A four-state model of the double occupancy of C1 in chloroprene, bounded by hand

Chloroprene, C₄H₅Cl, is the planar all-trans zigzag CH₂–C(Cl)–CH–CH₂, numbered 1 to 4 in that order, with Cl5 on C2. Its chain bonds lie in the yz plane at ±30° to +y, with the even atoms towards +z, and all its angles are 120°. It has C1–C2 = 1.35, C2–C3 = 1.47, C3–C4 = 1.35, C2–Cl5 = 1.75 and C–H = 1.09 Å. Take the Coulomb Hamiltonian Ĥ of 6 π electrons (40 more are frozen) in 5 orbitals: π₁² π₂² π₃² of Hartree–Fock (RHF) in cc-pVDZ, and the 2 virtual π combinations closest to the STO-3G space. A is the double occupancy of C1, n↑n↓ in its atomic π orbital. Atomic orbitals are the valence STO-3G functions, projected on the active orbitals and Löwdin-orthogonalized.

Keep only the RHF determinant Φ and the normalized parts π₃² → π₄² of ĤΦ, π₃ → π₄ of AΦ and π₂ π₃ → π₄ π₅ of ĤΦ. In that order, rounding defines a finite model. With rows separated by semicolons, the energy above Φ's, in 0.01 Eh, is
H = [0, 8, 0, 9; 8, 59, 0, −15; 0, 0, 37, −1; 9, −15, −1, 102],
and A = 0.2619 + 0.01B, with
B = [0, 12, 25, 7; 12, −1, 24, −4; 25, 24, 11, 3; 7, −4, 3, 7].
Enclose ⟨B⟩ in the lowest eigenvector ψ of H, whose eigenvalue is E₀. Bounds are rounded outwards.

The bounds on s² and 2sΔ, and the second proof's energy U, are rounded up before they are used. Widths and the percentage come from the printed numbers.

Without its first row and column, H has Gershgorin discs that start at 59 − 15 = 44, 37 − 1 = 36 and 102 − 15 − 1 = 86. By interlacing, its second eigenvalue is at least β = 36. The discs of B give −44 ≤ B ≤ 63. A trial vector with mean energy U and variance σ² is within an angle of ψ whose sine s obeys s² ≤ σ²/(σ² + (β − U)²). If B has mean b and variance Δ² in it, splitting ψ along and across it gives b − 2sΔ − s²(b + 44) ≤ ⟨B⟩ ≤ b + 2sΔ + s²(63 − b).

Φ itself has U = b = 0, σ² = 8² + 9² = 145 and Δ² = 12² + 25² + 7² = 818. So s² ≤ 145/(145 + 36²) ≈ 0.101, 2sΔ ≤ 18.2, and ⟨B⟩ lies in [−23, 25].

First-order perturbation theory gives (1, −8/59, 0/37, −9/102), and 20 times that rounds to v = (20, −3, 0, −2). Then v·v = 413, Hv = (−42, 13, 2, 21) and Bv = (−50, 251, 422, 138), so U = −921/413 ≈ −2.230024, σ² = 2378/413 − U² ≈ 0.78486, b = −2029/413 ≈ −4.913 and Δ² = 262629/413 − b² ≈ 611.8. So s² ≤ 0.78486/(0.78486 + 38.23²) ≈ 0.000537, 2sΔ ≤ 1.15, and ⟨B⟩ lies in [−6.1, −3.7].

Correcting each entry but the first by its residual over H_ii − U gives (20, −3 − 6.3/61.2, −2/39.2, −2 − 16.5/104.2), and 5 times that rounds to v = (100, −16, 0, −11). Then v·v = 10377, Hv = (−227, 21, 11, 18) and Bv = (−269, 1260, 2083, 687), so U = −23234/10377 ≈ −2.2389901, σ² = 52415/10377 − U² ≈ 0.037998, b = −54617/10377 ≈ −5.263 and Δ² = 6470819/10377 − b² ≈ 595.9. So s² ≤ 0.037998/(0.037998 + 38.239²) ≈ 2.60×10⁻⁵, 2sΔ ≤ 0.249, and ⟨B⟩ lies in [−5.52, −5.01].

A second proof needs no gap. If H + λB − L is positive, its mean in ψ gives λ⟨B⟩ ≥ L − E₀ ≥ L − U, with U = −2.23899 from the last v. Each L is just under the lowest eigenvalue of H + λB, found numerically, at the best of 12 round λ of each sign. For λ = 0.01 and L = −2.29413 that matrix is [2.29413, 8.12, 0.25, 9.07; 8.12, 61.28413, 0.24, −15.04; 0.25, 0.24, 39.40413, −0.97; 9.07, −15.04, −0.97, 104.36413]. Eliminating from the last row up, exactly but shown rounded, leaves [1.505881, 9.427085, 0.3343; 9.427085, 59.116703, 0.100213; 0.3343, 0.100213, 39.395114], then [1.503044, 9.426235; 9.426235, 59.116448], and finally 1.503044 − 9.426235²/59.116448 ≈ 1×10⁻⁵. All pivots are positive, so ⟨B⟩ ≥ (−2.29413 + 2.23899)/0.01 = −5.514.

For λ = −0.01 and L = −2.1881 that matrix is [2.1881, 7.88, −0.25, 8.93; 7.88, 61.1981, −0.24, −14.96; −0.25, −0.24, 39.0781, −1.03; 8.93, −14.96, −1.03, 104.1181]. Eliminating from the last row up, exactly but shown rounded, leaves [1.422192, 9.163089, −0.161659; 9.163089, 59.048602, −0.387993; −0.161659, −0.387993, 39.067911], then [1.421523, 9.161484; 9.161484, 59.044749], and finally 1.421523 − 9.161484²/59.044749 ≈ 1×10⁻⁵. All pivots are positive, so ⟨B⟩ ≤ (−2.1881 + 2.23899)/(−0.01) = −5.089.

The second proof's interval is 1.2 times narrower than the first proof's best. Together they put ⟨B⟩ in [−5.514, −5.089], and this model's ⟨A⟩ in [0.20676, 0.21101]. Diagonalization (uncertified) gives E₀ = −2.23973, a second eigenvalue of 37.0 against β = 36, and ⟨B⟩ = −5.303, of whose size the width is 8.0%. With all ¹A′ states of these orbitals, ⟨A⟩ would be 0.166; the bounds cover neither the truncation nor the rounding.